Delsarte–Yudin and Cohn–Woo three-point bounds for 15 particles on the sphere S¹⁰ with the Gaussian core exp(−3r²)

N = 15 classical particles lie on the unit sphere in ℝ¹¹, and r is the chord between two. The energy E sums exp(−3r²) over all 105 pairs, and E₀ is its minimum.

Bounds are rounded outwards (lower ones down, upper ones up). The percentages that pairs and triples leave or close come from the printed bounds, and shares of the slack are rounded so that they add up.

With t = x·y = 1 − r²/2, a pair has f(t) = exp(6t − 6). The zonal polynomials of S¹⁰ are P₁ = t, P₂ = (11t² − 1)/10, P₃ = (13t³ − 3t)/10, P₄ = (65t⁴ − 26t² + 1)/40, … By the addition theorem, each structure factor S_k = 1 + (2/15) Σ_pairs P_k(t) is a sum of squares. For h = Σ c_k P_k,
E = 112.5 c₀ − 7.5 h(1) + Σ_pairs (f − h) + 7.5 Σ_(k≥1) c_k S_k,
so E₀ ≥ 112.5 c₀ − 7.5 h(1) if h ≤ f and c₁, c₂, … ≥ 0.

Where should h touch f? The uniform moments are ⟨t^j⟩ = 0, 1/11, 0, … If S₁ to S_m vanished, a particle's 14 partners would have Σ t^j = 15⟨t^j⟩ − 1 = −1, 4/11, −1, … up to j = m. Rule m, the Gauss or Radau quadrature for these sums, puts w partners at each root t of a polynomial. As f's derivatives are nonnegative, its Hermite interpolant there is an h ≤ f. Each has c_k ≥ 0, and proves E₀ ≥ 7.5 Σ w f. The last column is the rule's own 1 + Σ w P_(m+1)(t), which no real configuration can make negative. All entries are calculated from the unrounded t and w.
m | polynomial | t (w) | f(t) | lower bound | S_(m+1)
1 | 14t + 1 | −1/14 (14) | 0.001615 | 0.1695 | −0.32
2 | (t + 1)(143t + 7) | −1 (0.33), −0.049 (13.67) | 6.144×10⁻⁶, 0.001848 | 0.1894 | 0.87
At m = 3, 33t² + 110t + 7 has a root outside (−1, 1). Rule 2 has S₄ = 1.7, S₅ = 0.59, S₆ = 1.2, S₇ = 0.71, S₈ = 1.4, and nothing negative up to k = 14, so by duality those degrees add nothing.

For an explicit h of degree 2, round the nodes to −1, −0.05, −0.05 (doubled where h is tangent). Calculated unrounded and shown to 6 decimals, f's divided differences are
order 0: 0.000006, 0.001836, 0.001836
order 1: 0.001926, 0.011018
order 2: 0.00957
h = 0.000006 + 0.001926(t + 1) + 0.00957(t + 1)(t + 0.05)
= 0.002411 + 0.011975t + 0.00957t²
= 0.003281 + 0.011975 P₁ + 0.0087 P₂.
Here f − h = (t + 1)(t + 0.05)² f⁽³⁾(ξ)/6 ≥ 0, h(1) = 0.023956 and E₀ ≥ 0.189.

Could real particles follow rule 2? Call its shells A, B. The polynomials ℓ_a = Σ ℓ_ak P_k that are 1 on shell a and 0 on the others are −0.0515 − 1.0515 P₁, 1.0515 + 1.0515 P₁. Sums of their products would be uniform averages, so a pair in shell c, at t, would carry 15 Σ ℓ_ak ℓ_bk P_k(t)/n_k − ℓ_a(1)δ_bc − ℓ_b(1)δ_ac triangles with the other sides a and b, where n_k = 1, 11 counts harmonics. The table uses the unrounded t and ℓ.
ab on c | Gram determinant | count
AA on A | −4 | 0.738
AB on A | −1.1 | −1.407
BB on A | −0.01 | 15.076
AA on B | −1.1 | −0.034
AB on B | −0.01 | 0.365
BB on B | 0.993 | 12.304
The count is negative for AB on A and AA on B. The count is positive, although a negative determinant forbids the triangle, for AA on A, BB on A and AB on B.

For three distinct particles x, y, z let u = x·y, v = x·z, p = y·z − uv and q = (1 − u²)(1 − v²). The zonal polynomials of the azimuths about x become Q₀ = 1, Q₁ = p, Q₂ = (10p² − q)/9, Q₃ = (4p³ − pq)/3, Q₄ = (56p⁴ − 24p²q + q²)/33, Q₅ = (224p⁵ − 140p³q + 15pq²)/99, … Averaged over triples, M_k[i, j] = 13⟨u^i v^j Q_k⟩ + ⟨u^(i+j) (1 − u²)^k⟩ is positive semidefinite, by the same addition theorem, and the Gram determinant requires q ≥ p². A semidefinite program adds this up to total degree D, and interval arithmetic verifies its bound.
D | moments | nearest shells t (w) with w > 0.06, uncertified | lower bound | seconds
4 | 10 | −1 (0.3), −0.35 (0.3), −0.04 (13.4) | 0.1927 | 0.2
6 | 22 | −0.91 (0.4), −0.07 (8.7), 5×10⁻⁵ (4.9) | 0.19650 | 0.3
8 | 40 | −0.83 (0.5), −0.37 (0.1), −0.04 (13.4) | 0.20000 | 0.5
10 | 66 | −0.87 (0.4), −0.74 (0.1), −0.05 (12.4), 0.05 (1.1) | 0.20103 | 0.95
12 | 101 | −0.9 (0.4), −0.05 (12.2), 0.05 (1.3) | 0.20126 | 0.9
14 | 146 | −0.9 (0.5), −0.05 (11.9), 0.05 (1.7) | 0.20129 | 3.9

The best of 1000 numerical descents has, numerically, 2 kinds of site (9 + 6). Its pairs lie at t = −1 (×3), −1/8 (×36), 0 (×66), where f = 6.144×10⁻⁶, 0.001171, 0.002479. Its verified energy gives 0.20129 ≤ E₀ ≤ 0.20577. Pairs alone leave 8.0% of the upper bound. Triples close 20.2% of that at D = 4, 43.4% at D = 6, 64.8% at D = 8, 71.0% at D = 10, 72.4% at D = 12 and 72.6% at D = 14, leaving 2.2%.

At D = 8 the gain over pairs (uncertified) falls to 17% without M₁ and 27% without M₂. It stays above 95% without any one of q ≥ p², M₀, M₃ and M₄. At D = 14, S₁ to S₄ are 0.031, 0.050, 0.85, 1.6 in the relaxed optimum and 0, 0.12, 0.77, 1.7 in the trial. On the trial, the certificate's slack comes from M₂ (77%), penalized triangles (23%) and smaller terms (under 1%).